Zero-point energy of singlet PbF₂ with the exact kinetic energy

In singlet PbF₂, let ρ₁ and ρ₂ be the vectors from the central Pb to the two F atoms, in units of 2.056 Å, and θ the angle between them. Put uᵢ = 1/|ρᵢ|, zᵢ = 1 − uᵢ and d = cos θ + 0.122. With the commonest isotopes and the centre of mass removed, in cm⁻¹,

H = −0.2099(∇₁² + ∇₂²) − (0.1385∇₁ + 0.1385∇₂)² + V₁ + V₂ + 0.2099(u₁² + u₂²)(33200d² + 12200d³) + W,
Vᵢ = 297000zᵢ² − 400000zᵢ³ + 20000000zᵢ⁶,
W = 26000z₁z₂ + 12000(z₁u₁d + z₂u₂d).

The potential was fitted to B3LYP/def2-TZVPP gradients near equilibrium, except for the sixth powers, which were added to keep each Vᵢ above most of its quadratic term. The rounded numbers define H. Bound the lowest of its levels E₀ ≤ E₁ ≤ … with zero angular momentum and no exchange symmetry imposed. All claims are about this model, not about experiment.

Bounds, including any figure marked "at least", are rounded outwards (lower ones down, upper ones up), and the coefficients of inequalities in the safe direction. Gaps and percentages come from the printed bounds.

Three steps lead to a solvable operator below H. The term with the sum of gradients is the central Pb atom's kinetic energy, which is nonnegative and is dropped. By Sturm's theorem Vᵢ ≥ 245000zᵢ². And completing squares, 26000z₁z₂ ≥ −13000(z₁² + z₂²) and 12000zᵢuᵢd ≥ −17200zᵢ² − 10000·0.2099uᵢ²d².

At zero angular momentum ψ depends only on the lengths ρᵢ and on c = cos θ, and on ρ₁ρ₂ψ each −∇ᵢ² acts as −∂²/∂ρᵢ² + uᵢ²L², with L² = −∂_c(1 − c²)∂_c. What is left therefore separates, since both bonds see the same angular operator L² + 23200d² + 12200d³. Its lowest levels λ are at least 150.21, 450.28, 748.05 and 1043.47, as found in Legendre polynomials with the potential among high degrees replaced by its minimum.

Each bond is then a Kratzer problem k(−∂²/∂ρ² + λu²) + Dz², with levels D(1 − g/n²) for g = D/k and n = v + ½ + √(g + λ + ¼), v = 0, 1, …. For Pb–F, k = 0.2099 and D = 245000 − 13000 − 17200 = 214800, so g ≈ 1023340 and the lowest has n − √g ≈ 0.574364 and an energy of at least 243.7. Adding the two bonds' energies at the same λ, for quanta (v₁, v₂, angular), gives E₀ ≥ 487.4 from (0, 0, 0), E₁ ≥ 613.12 from (0, 0, 1), E₂ ≥ 737.78 from (0, 0, 2) and E₃ ≥ 861.4 from (0, 0, 3) (200 ms).

That bound on E₀ is 112.0 under the best upper bound below, or 19% of E₀. In the best trial state below (uncertified), the central atom's kinetic energy accounts for 25.5 of it, the lowered stretching curves for 44.5 and the cross terms for 38.1; the other 3.9 is gained by relaxing the state.

Temple's inequality needs a bound on E₁ above E₀ ≈ 599.4, and 613.12 leaves a margin of only 14. Call the separable operator H₀. The levels of H₀ + t(H − H₀) rise with t, so a lower bound at one t holds at all larger t, and for H. If at some t a level's Ritz value is under the known bound on the next, Lehmann's method bounds that level and all lower ones from below. Starting from the separable state (0, 0, 2), with 520 functions (29 s):

t | known | Ritz value of the level beneath, at this t | new bounds
0.82 | E₂ ≥ 737.78 | 730.3 | E₁ ≥ 730.3

Now take ρ₁^1140.2 exp(−1139ρ₁) ρ₂^1140.2 exp(−1139ρ₂) (1 − cos θ)^96(1 + cos θ)^76 times a polynomial in ρ₁, ρ₂ and cos θ. All integrals are rational multiples of its norm (4.1 s). The Ritz energy ε is an upper bound, and with E₁ ≥ 730.3 and the variance σ², Temple's lower bound is ε − σ²/(730.3 − ε), provided that the denominator is positive.

degree | functions | ε | σ² | Temple's bound | gap/E₀
0 | 1 | 601.1 | 627.9 | 596.2 | 0.82%
2 | 10 | 599.6 | 186.4 | 598.1 | 0.25%
4 | 35 | 599.4322 | 0.8651 | 599.4254 | 0.0011%
6 | 84 | 599.43149 | 0.02346 | 599.43130 | 3.2×10⁻⁵%
8 | 165 | 599.431464 | 0.0007306 | 599.431458 | 1.0×10⁻⁶%

So 599.431458 ≤ E₀ ≤ 599.431464 for singlet PbF₂. The harmonic frequencies of this H are 532.73, 512.73 and 156.82, and half their sum, 601.14, is too high by at least 1.7. The best state has ⟨zᵢ⟩ = 0.00188 and ⟨d⟩ = −0.0031, uncertified.

Gaps and ratios use the printed bounds unless stated. Intermediate decimals and uncertified values are each rounded from full precision. The final lower bound is the row of degree 8.